Weighted Anderson clusters for the spin-(1, ½) Heisenberg ladder with second-neighbour leg bonds

Each cell n ∈ ℤ has spins aₙ and bₙ of lengths 1 and ½ (ħ = 1), and

H = Σₙ [aₙ·aₙ₊₁ + bₙ·bₙ₊₁ + 1.5 aₙ·bₙ + 0.5 (aₙ·aₙ₊₂ + bₙ·bₙ₊₂)].

Bound the ground-state energy per cell, e, by sharing each coupling among its copies in a finite cluster, equally and then optimally.

Gaps come from the printed, rounded bounds.

If the translates of K add up to H, then e is at least K's lowest level. All bounds are verified and rounded outwards. On the consecutive sites b₁, a₂, b₂, a₃, b₃, a₄ (written b₁…a₄), equal shares give

K = (1/2) (a₂·a₃ + a₃·a₄ + b₁·b₂ + b₂·b₃ + a₂·a₄ + b₁·b₃) + (3/4) (a₂·b₂ + a₃·b₃).

The sectors of K begin at −2.790 for total spin ½ (13 multiplets), −2.407 for 3/2 (17), −1.318 for 5/2 (12), 0.375 for 7/2 (5) and 2.625 for 9/2 (1). So e ≥ −2.790.

The lowest multiplet has ⟨a₂·a₃⟩ = 0.02 and ⟨a₃·a₄⟩ = −1.21; ⟨b₁·b₂⟩ = −0.143 and ⟨b₂·b₃⟩ = −0.176. To first order, moving part of a positive coupling to a copy with a higher mean raises the level. Optimizing and rounding gives

K = 0.56 a₂·a₃ + 0.44 a₃·a₄ + 0.54 b₁·b₂ + 0.46 b₂·b₃ + 0.76 a₂·b₂ + 0.74 a₃·b₃ + 0.5 a₂·a₄ + 0.5 b₁·b₃.

The sectors of K begin at −2.720 for total spin ½, −2.490 for 3/2, −1.390 for 5/2, 0.317 for 7/2 and 2.625 for 9/2. So e ≥ −2.720.

Matrix-product states of bond dimension χ give e ≤ −2.196 (χ = 2), −2.366 (χ = 4), −2.411 (χ = 8), −2.430 (χ = 16) and −2.433 (χ = 32 to 48). For 8 of the 11 clusters tried, picked by their results, the table has the lower bound with equal shares, that level's total spin, and the bound with optimized shares. A gap is the distance to −2.433 as a fraction of |e| ≈ 2.433.

cluster | spins | states | equal shares | total spin | gap | optimized | gap | time
a₁…b₃ | 6 | 216 | −2.638 | degenerate | 8.4% | −2.638 | 8.4% | 0.01 s
a₁…a₄ | 7 | 648 | −2.780 | ½ | 14% | −2.554 | 5.0% | 0.08 s
b₁…a₅ | 8 | 1296 | −2.726 | 1 | 12% | −2.530 | 4.0% | 0.2 s
b₁…b₅ | 9 | 2592 | −2.742 | ½ | 13% | −2.518 | 3.5% | 0.5 s
a₁…a₅ | 9 | 3888 | −2.650 | 0 | 8.9% | −2.501 | 2.8% | 0.7 s
a₁…b₅ | 10 | 7776 | −2.591 | ½ | 6.5% | −2.495 | 2.5% | 2 s
b₁…a₆ | 10 | 7776 | −2.613 | ½ | 7.4% | −2.487 | 2.2% | 2 s
b₁…b₆ | 11 | 15552 | −2.594 | 0 | 6.6% | −2.485 | 2.1% | 5 s

So −2.485 ≤ e ≤ −2.433. The lower bound comes from the row b₁…b₆, whose shares are listed below. Optimized, a₁…a₄ already beats the −2.591 of ten spins with equal shares. On b₁…b₅ optimizing gains 0.224. With the rest kept equal, reweighting aₙ·aₙ₊₁ and bₙ·bₙ₊₁ alone recovers 89% of the unrounded gain; aₙ·bₙ alone, 2%; aₙ·aₙ₊₂ and bₙ·bₙ₊₂ alone, 4% (separate gains need not add up).

On b₁…b₆, the rounded shares below, listed from left to right, prove e ≥ −2.485. At the optimum, some state of the lowest level gives all copies of a term one mean. The means are uncertified.

term | copies' means at equal shares | new shares | common mean at the optimum | trial state
aₙ·aₙ₊₁ | −1.34, −0.25, −0.59, −1.38 | 0.18, 0.37, 0.32, 0.13 | −0.687 | −0.847
bₙ·bₙ₊₁ | −0.31, −0.13, −0.19, −0.15, −0.24 | 0.12, 0.25, 0.32, 0.25, 0.06 | −0.169 | −0.192
aₙ·bₙ | −0.81, −0.82, −0.90, −0.82, −0.92 | 0.15, 0.47, 0.6, 0.28, 0 | −0.876 | −0.889
aₙ·aₙ₊₂ | −0.47, −0.64, 0.07 | 0.18, 0.18, 0.14 | −0.532 | −0.096
bₙ·bₙ₊₂ | −0.12, −0.11, −0.11, −0.07 | 0.15, 0.14, 0.14, 0.07 | −0.096 | −0.027

Periodic rings have the uncertified energies per cell −2.3930 for 5 cells (above [−2.485, −2.433]) and −2.4744 for 6 (inside).

With coupling J on aₙ·aₙ₊₂ and bₙ·bₙ₊₂, the cluster b₁…a₄ has these rounded best shares. The upper bounds use χ ≤ 16.

J | equal-share bound | shares of aₙ·aₙ₊₁ | bₙ·bₙ₊₁ | aₙ·bₙ | e ≥ | e ≤
0.25 | −2.593 | 0.5, 0.5 | 0.46, 0.54 | 0.6, 0.9 | −2.589 | −2.520
0.75 | −3.185 | 0.6, 0.4 | 0.4, 0.6 | 0.7, 0.8 | −3.115 | −2.550
1 | −3.652 | 0.6, 0.4 | 0.35, 0.65 | 0.65, 0.85 | −3.542 | −2.797
1.5 | −4.723 | 0.55, 0.45 | 0.35, 0.65 | 0.7, 0.8 | −4.617 | −3.491